Heisenberg network of six spins with a mode that reaches two spins

With Pauli matrices X, Y, Z, and no cut-off on the quanta, whose energy is the unit,
H = h + a†a + gV(a + a†), g = 0.5,
h = X₁ + X₂ + X₃ + X₄ + X₅ + X₆ + X₁X₂ + Y₁Y₂ + Z₁Z₂ + X₁X₆ + Y₁Y₆ + Z₁Z₆ + X₂X₃ + Y₂Y₃ + Z₂Z₃ + X₃X₄ + Y₃Y₄ + Z₃Z₄ + X₃X₅ + Y₃Y₅ + Z₃Z₅ + X₃X₆ + Y₃Y₆ + Z₃Z₆ + X₄X₅ + Y₄Y₅ + Z₄Z₅,
V = Z₃ + Z₅.
Enclose the lowest energy E.

Bounds, which may include a small safety margin, are rounded outwards (lower ones down, upper ones up). Gaps come from the printed numbers.

h has the lowest level −11.000. With |A|² = A†A, dropping |a + gV|² leaves h − 0.25V² ≥ −11.534, where
V² = 2 + 2Z₃Z₅.
The bound ignores the commutators
C = [h, V] = −2i(Y₃ + Y₅) − 2i(X₂Y₃ − Y₂X₃ − X₃Y₄ + Y₃X₄ − X₃Y₆ + Y₃X₆ + X₄Y₅ − Y₄X₅),
D = [V, C] = −4(X₃ + X₅) − 4(X₂X₃ + Y₂Y₃ + X₃X₄ + Y₃Y₄ + X₃X₆ + Y₃Y₆ + X₄X₅ + Y₄Y₅),
C†C = 40 + 8(X₂ + X₆) + 16X₄ − 8(Z₂Z₃ − X₂X₄ − Y₂Y₄ − X₂X₆ − Y₂Y₆ + Z₃Z₄ − X₃X₅ + Z₃Z₆ + Z₄Z₅ − X₄X₆ − Y₄Y₆) + 16Y₃Y₅ + 8(X₂Y₃Y₅ − Y₂X₃Y₅ − X₃Y₄Y₅ − Y₃Y₄X₅ − X₃Y₅Y₆ + Y₃Y₅X₆) + 16Y₃X₄Y₅ + 8(X₂Y₃X₄Y₅ − X₂Y₃Y₄X₅ − Y₂X₃X₄Y₅ + Y₂X₃Y₄X₅ − X₃X₄Y₅Y₆ + X₃Y₄X₅Y₆ + Y₃X₄Y₅X₆ − Y₃Y₄X₅X₆).

Eigenstates have ⟨[H, Va]⟩ = ⟨(C − V)a − gV²⟩ = 0. Adding cg times this and its adjoint turns the square into |a + g(1 − c)V − gcC|², and leaves h − g²[(1 + c²)V² − c(1 − c)D + c²C†C]. Its lowest level, a lower bound on E for any c, is at least −11.413 at c = 0.03, −11.353 at 0.05, −11.278 at 0.1, −11.309 at 0.15 and −11.451 at 0.2 (near the best of eleven values tried, 10 ms in all). For c = 0.1 the operator is
h − 0.2525V² + 0.0225D − 0.0025C†C = −0.605 + X₁ + 0.98(X₂ + X₆) + 0.91(X₃ + X₅) + 0.96X₄ + X₁X₂ + Y₁Y₂ + Z₁Z₂ + X₁X₆ + Y₁Y₆ + Z₁Z₆ + 0.91(X₂X₃ + Y₂Y₃ + X₃X₄ + Y₃Y₄ + X₃X₆ + Y₃Y₆ + X₄X₅ + Y₄Y₅) + 1.02(Z₂Z₃ + Z₃Z₄ + Z₃Z₆ + Z₄Z₅) − 0.02(X₂X₄ + Y₂Y₄ + X₂X₆ + Y₂Y₆ + X₄X₆ + Y₄Y₆) + 0.98X₃X₅ + 0.96Y₃Y₅ + 0.495Z₃Z₅ − 0.02(X₂Y₃Y₅ − Y₂X₃Y₅ − X₃Y₄Y₅ − Y₃Y₄X₅ − X₃Y₅Y₆ + Y₃Y₅X₆) − 0.04Y₃X₄Y₅ − 0.02(X₂Y₃X₄Y₅ − X₂Y₃Y₄X₅ − Y₂X₃X₄Y₅ + Y₂X₃Y₄X₅ − X₃X₄Y₅Y₆ + X₃Y₄X₅Y₆ + Y₃X₄Y₅X₆ − Y₃Y₄X₅X₆).

The adiabatic bound works with the coordinate q = (a + a†)/2 instead. The zero-point energy of an oscillator of frequency κ gives a†a ≥ (1 − κ²)q² − (1 − κ)/2, and what is left can be minimized at each q. The lowest level of h + qV is concave in q, so it lies above its chords, and its slope is at most 2 in size. At q = 0, ±0.2, …, ±1.2 it is at least −11.001, −11.059, −11.19, −11.358, −11.55, −11.764, −11.997. With κ = 0.55 the worst piece is −10.782 − 0.96q + 0.6975q² − 0.225, at q ≈ 0.688, so E ≥ −11.338. A finer and wider grid gives −11.334 at κ = 0.55, and a coherent state at q = 0.35 gives E ≤ −11.030.

Ritz gives −11.139 with 1 quantum, −11.1660 with 2 and −11.17196 with 4. From below, E ≥ x if every 64×64 pivot Fₙ = h + n − x − (n + 1)g²VFₙ₊₁⁻¹V is positive, where a completed square shows Fₙ ≥ n/2 for large n. With that and Ritz at 17 quanta, E is in [−11.1720765, −11.1720764] (60 ms). Relative to the shift from h's level (≈ 0.172) the gaps are 210% (square), 62% (commutator) and 94% (adiabatic).

uncertified means | h | V² | D | C†C
lowest level at c = 0 | −10.97 | 2.27 | 18.71 | 61.78
at c = 0.1 | −10.96 | 2.26 | 18.22 | 61.55
Ritz state, with ⟨a†a⟩ ≈ 0.13 | −10.89 | 2.18 | 17.78 | 63.17

As g varies, with the lower bounds on the left:
g | square | commutator (c) | adiabatic (κ) | E | coherent state
0.125 | −11.032 | −11.016 (0.1) | −11.026 (0.95) | [−11.010, −11.009] | −10.999
0.25 | −11.128 | −11.064 (0.1) | −11.094 (0.85) | [−11.038, −11.037] | −10.999
0.375 | −11.292 | −11.148 (0.1) | −11.196 (0.7) | [−11.090, −11.089] | −10.999
0.5 | −11.534 | −11.278 (0.1) | −11.334 (0.55) | [−11.173, −11.172] | −11.030
0.75 | −12.291 | −11.746 (0.1) | −11.818 (0.2) | [−11.524, −11.523] | −11.375
1 | −13.497 | −12.727 (0.1) | −12.917 (0.1) | [−12.499, −12.498] | −12.436